Bose–Hubbard model on the four-dimensional hypercubic lattice at fixed chemical potential: moment bootstrap

Each site of the infinite four-dimensional hypercubic lattice holds any number of bosons, n = b†b. A site has 8 neighbours.
H = −Σ_⟨ij⟩ (b_i†b_j + h.c.) + 8 Σ n_i(n_i − 1) − 5 Σ n_i.
Bound e, the lowest energy per site over all particle numbers.

Bounds and proved ranges are rounded outwards (lower ends down, upper ends up). Gaps come from the rounded bounds.

For a first lower bound, dropping (b_i − b_j)†(b_i − b_j) ≥ 0 from every bond leaves 8n(n − 1) − 13n on each site. For n = 0, 1, 2, … this convex function starts 0, −13, −10, 9, so e ≥ −13.

Trial states give the upper bounds −8.12 from a mean-field product with ⟨n⟩ = 1.11 and |⟨b⟩| = 0.94; −8.14 from a product of clusters of 4 sites.

The bootstrap works with the moments of a large periodic lattice's ground state, which stays a ground state when averaged over the space group, complex conjugation and the global phase. Let 1 be a neighbour of site 0, and average over the choices. Then
e = −5⟨n⟩ + 8⟨b†²b²⟩ − 8⟨b₀†b₁⟩.
Minimizing this under constraints that the ground state obeys gives a lower bound. For any operators O, the matrix ⟨O†O′⟩ is positive (positivity), and ⟨[H, O]⟩ = 0 (stationarity). As no O can lower the energy, the matrix G(O, O′) = ½⟨O†[H, O′] + O′†[H, O]⟩ is positive too (stability). For example,
G(b, b) = 5⟨n⟩ − 16⟨b†²b²⟩ + 8⟨b₀†b₁⟩
G(b†, b†) = −5 + 27⟨n⟩ + 16⟨b†²b²⟩ − 8⟨b₀†b₁⟩
G(n, n) = 8⟨b₀†b₁⟩
G(b², b²) = −6⟨b†²b²⟩ − 32⟨b†³b³⟩ + 16⟨b₀†²b₀b₁⟩
G(b†b², b†b²) = −11⟨b†²b²⟩ − 43⟨b†³b³⟩ − 16⟨b†⁴b⁴⟩ + 16⟨b₀†²b₀b₁⟩ + 8⟨b₀†³b₀²b₁⟩
G(b†², b†²) = 12 + 216⟨n⟩ + 198⟨b†²b²⟩ + 32⟨b†³b³⟩ − 32⟨b₀†b₁⟩ − 16⟨b₀†²b₀b₁⟩
G(b, b†b²) = −11⟨b†²b²⟩ − 16⟨b†³b³⟩ + 8⟨b₀†²b₀b₁⟩

The first rung is positivity for the operators 1, b₀², b₀³, and b, b† and n on site 0 and its 8 neighbours. Later rungs add stationarity and stability, which grow with the moments in use, and these groups of operators with their adjoints (not counting any that the first rung has):
hops (16 operators): b_i†b_j, n_j on bonds at site 0
cubics (82 operators): b_i, n_i b_i, n_i b_j, b_i†b_j² on the hops' bonds
pairs (33 operators): b_i², b_i b_j there
quartics (49 operators): b_i†²b_i², b_i†²b_i b_j, n_i n_j there
integers: ⟨O†(n₀ − m)(n₀ − m − 1)O′⟩ is positive, for m = 0…3 and O of degree 2 or less
Each dual certificate is checked in interval arithmetic. Its residual is controlled by a priori bounds ⟨b†ᵏbᵏ⟩ ≤ 1.9, 1.5, 1.1, 1.1, … for k = 1, 2, …, which follow from G(bᵏ, bᵏ) ≥ 0.

Each row keeps the earlier constraints. Where there was a choice, the first column shows the gap that each candidate would leave, and the best was taken. Gaps to −8.14 are relative to the size of the best trial state's hopping energy, which is 7.10.
gap if added | added | moments | largest matrix | e ≥ | gap | seconds (other candidates excluded)
– | first rung | 9 | 10 | −13.79 | 80% | 0.03
– | stationarity and stability | 15 | 10 | −13.79 | 80% | 0.03
hops 16%, cubics 20%, pairs 80%, quartics 55%, integers 68% | hops | 58 | 26 | −9.31 | 16% | 0.1
cubics 10%, pairs 12%, quartics 8.2%, integers 16% | quartics | 138 | 75 | −8.72 | 8.2% | 0.3
cubics 6.6%, pairs 8.0%, integers 7.5% | cubics | 355 | 75 | −8.61 | 6.6% | 2
pairs 6.6%, integers 6.5% | integers | 355 | 75 | −8.60 | 6.5% | 1
– | pairs | 355 | 75 | −8.60 | 6.5% | 3
The last rung has 25 stationarity equations. Its gap is 12% without stability, 10%* without quartics, 9.9% without hops, 7.3% without cubics, 6.6% without integers and still 6.5% without stationarity or without pairs. An asterisk means that the solver stalled short of the optimum, and the entry is the best that was certified with those constraints or some of them.

Some optimal moments of the first and last rungs follow. They are uncertified, and quantities at an optimum use their unrounded values. Extremizing a moment on the last rung, with the energy held below the best trial state's, proves a range for it. A dash marks a first-rung moment that isn't in e.
moment | first rung | last rung | proved range
⟨n⟩ | 1.31 | 1.13 | 0.99 to 1.22
⟨b†²b²⟩ | 0.41 | 0.55 | 0.33 to 0.68
⟨b₀†b₁⟩ | 1.31 | 0.92 | 0.71 to 1.00
⟨n₀n₁⟩ | – | 1.22 | 0.95 to 1.44
⟨b†³b³⟩ | – | 0.10 | 0.03 to 0.15
At the last optimum, G(b, b†b²)² ≤ G(b, b) G(b†b², b†b²) reads 1.91² ≤ 4.20 × 2.51. The bounds leave open whether the density is exactly 1. In all, −8.60 ≤ e ≤ −8.14. Fitted to the last rung's moments, the operator A ≈ b₀ + 1.05n₀b₀ − 0.17 Σ_j b_j + 0.021n₀ Σ_j b_j − 0.093 Σ_j n_j b_j has ⟨A†A⟩ = 0.00086 before rounding, against 1.1 for its first term alone, so its square is a nearly tight constraint.

With stationarity, stability, hops, quartics and cubics added, at other chemical potentials:
coefficient of Σ n | e ≥ | trial state's e | ⟨n⟩
3 | −1.68 | −1.41 | 0.40 to 0.69
−1 | −4.62 | −4.21 | 0.71 to 1.00
−9 | −13.65 | −13.12 | 1.23 to 1.52
−13 | −19.73 | −19.15 | 1.50 to 1.78